Heat-bath dynamics of the paths of a 3-state Markov chain

A doubly infinite sequence of the letters a, b, c is a stationary Markov chain, whose transition matrix is [[3,2,1], [2,0,4], [1,3,2]]/6. At rate 1 each site is redrawn given all the others. Bound the generator's gap Δ in equilibrium.

All bounds are rounded outwards (lower ones down, upper ones up). The percentage width comes from the printed bounds, as does the percentage after “at least”, which is rounded down.

Minus the generator is H = Σhᵢ, with projectors hᵢ = 1 − (conditional average over site i). In each context, with a dot for that site, the odds of a:b:c are
9:4:1 in a·a
2:0:1 in a·b
3:8:2 in a·c
3:0:2 in b·a
1:0:3 in b·b c·b
1:0:4 in b·c
3:6:2 in c·a
1:12:4 in c·c
The moves connect all fillings of 2 or more sites, so only constants are invariant.

Path coupling gives Δ ≥ κ if a one-site difference between two copies always heals faster, by κ, than it spreads. The same update rule extends to forbidden configurations, so the copies may pass through those. The difference heals at rate 1, and spreads at the total variation by which it shifts a neighbour's law. When the site beyond is a, b, c, that is:
difference | left | right | worst total
a/b | 2/7, 7/20, 25/44 | 23/70, 5/12, 42/65 | 3473/2860
a/c | 75/182, 2/5, 40/187 | 57/154, 5/12, 38/221 | 905/1092
b/c | 8/13, 1/20, 12/17 | 6/11, 0, 12/17 | 24/17
So κ = 1 − 24/17 = −7/17, which fails.

H² is H plus anticommutators, and only nearby ones can be negative. They obey {hᵢ,hⱼ} ≥ −c(hᵢ + hⱼ), with c the largest canonical correlation below 1 between the two sites, given the rest. The leading cases, one for each nonzero value:
context | joint weights | c²
a··a | [[27,12,3], [12,0,8], [3,6,2]] | 84084x² − 22457x + 1080 = 0, x = 0.204
a··b | [[18,0,9], [8,0,24], [2,0,6]] | 125/728
a··c | [[9,24,6], [4,0,16], [1,12,4]] | 60333x² − 25295x + 720 = 0, x = 0.389
b··a | [[9,4,1], [0,0,0], [6,12,4]] | 52/385
b··b | [[6,0,3], [0,0,0], [4,0,12]] | 60²/(9·16·10·15) = 1/6
b··c | [[3,8,2], [0,0,0], [2,24,8]] | 71/1105
c··a | [[9,4,1], [18,0,12], [6,12,4]] | 28798x² − 10426x + 405 = 0, x = 0.318
c··b | [[6,0,3], [12,0,36], [4,0,12]] | 50/561
c··c | [[3,8,2], [6,0,24], [2,24,8]] | (143x − 4)(289x − 135) = 0, x = 135/289
So c ≤ 0.684: H² ≥ (1 − 2c)H has coefficient −0.368 and fails.

The transfer matrix on a, b, c is [[3,2,1], [2,0,4], [1,3,2]]/6. From (x − 1)(36x² + 6x − 5) = 0 its top eigenvalue is 1, with left vector (12, 11, 14) and right (1, 1, 1). So P(aa) = 6/37, P(ab) = 4/37, P(ac) = 2/37, P(ba) = 11/111, P(bc) = 22/111, P(ca) = 7/111, P(cb) = 7/37, P(cc) = 14/111.

Upper bounds. A test function Σₓe^(ikx)uₓ gives Δ ≤ f/S, its Dirichlet form over its variance, per site. Below, [w] is 1 where the string w occurs and 0 elsewhere. For u = [b] at k = π, f sums probability × rate × |change|² over one direction of each move that contributes: a(b→a)a 4/111 × 9/14 × 1; a(b→a)c 8/111 × 3/13 × 1; a(c→b)a 1/111 × 2/7 × 1; a(c→b)c 2/111 × 8/13 × 1; c(b→a)a 7/111 × 3/11 × 1; c(b→a)c 14/111 × 1/17 × 1; c(c→b)a 7/333 × 6/11 × 1; c(c→b)c 14/333 × 12/17 × 1. S is the Fourier sum of the covariances at all distances, and both come from unrounded values. The best few distinct bounds from each length of string, with k the best multiple of π/2 or π/3 for each u:
u | mean | covariance at distance 0, 1, … | k | S | f | Δ ≤
[b] | 11/37 | 286/1369, −121/1369, 539/12321 | π | 506/925 | 0.119 | 0.218
[c] | 14/37 | 322/1369, −70/4107, 875/24642 | π | 14/37 | 0.16455 | 0.435
[a] − [b] | 1/37 | 850/1369, −188/4107, 257/2738 | π | 926/925 | 0.422 | 0.422
[b] − [c] | −3/37 | 916/1369, −1100/4107, 565/4107 | π | 316/185 | 0.393 | 0.231
[bc] | 22/111 | 0.159, −484/12321, 110/4107 | π | 110/333 | 0.1226 | 0.372
[cb] | 7/37 | 210/1369, −49/1369, 112/4107 | π | 294/925 | 0.1243 | 0.392
[bcb] | 11/111 | 0.0893, −121/12321, 286/12321 | π | 1606/8325 | 0.111 | 0.576
[cbc] | 14/111 | 0.110, −196/12321, 322/12321 | π | 70/333 | 337/2516 | 0.638
Optimizing u on 2, 3, 4, 5, 6 sites (5, 14, 38, 104, 284 parameters, 0.4 s) gives Δ ≤ 0.205, 0.18697, 0.18677, 0.18676, 0.18676 at k = π.

Lower bounds. Let εₘ be the least nonzero level of m consecutive terms with the worst fixed boundary. Terms more than 1 apart commute, so their products are ≥ 0, and ‖h‖ ≤ 1. Squaring the block and adding its translates, as Knabe did, then gives Δ ≥ (mεₘ − 1)/(m − 1). Gosset and Mozgunov's weights j(m + 1 − j) on the terms give (35/32)(ε₅ − 1/7) at m = 5. A semidefinite program also finds a γ for which H² − γH splits into positive m-term pieces and positive distant products, so Δ ≥ γ.
m | largest matrix | εₘ ≥ | that boundary | Knabe | Gosset–Mozgunov | unknowns in the program | γ | seconds
2 | 8 | 0.3165 | c…c | none | none | 17 | fails (≈ −0.22) | 0.03
3 | 22 | 0.2677 | c…c | none | none | 178 | 0.151 | 0.08
4 | 60 | 0.2434 | c…c | none | 0.0516 | 1470 | 0.18660 | 1
5 | 164 | 0.2296 | c…c | 0.037 | 0.0948 | – | not run | 0.1

So 0.18660 ≤ Δ ≤ 0.18676, a width of 0.086% of the upper bound. The level ε₅ exceeds Δ by at least 22%.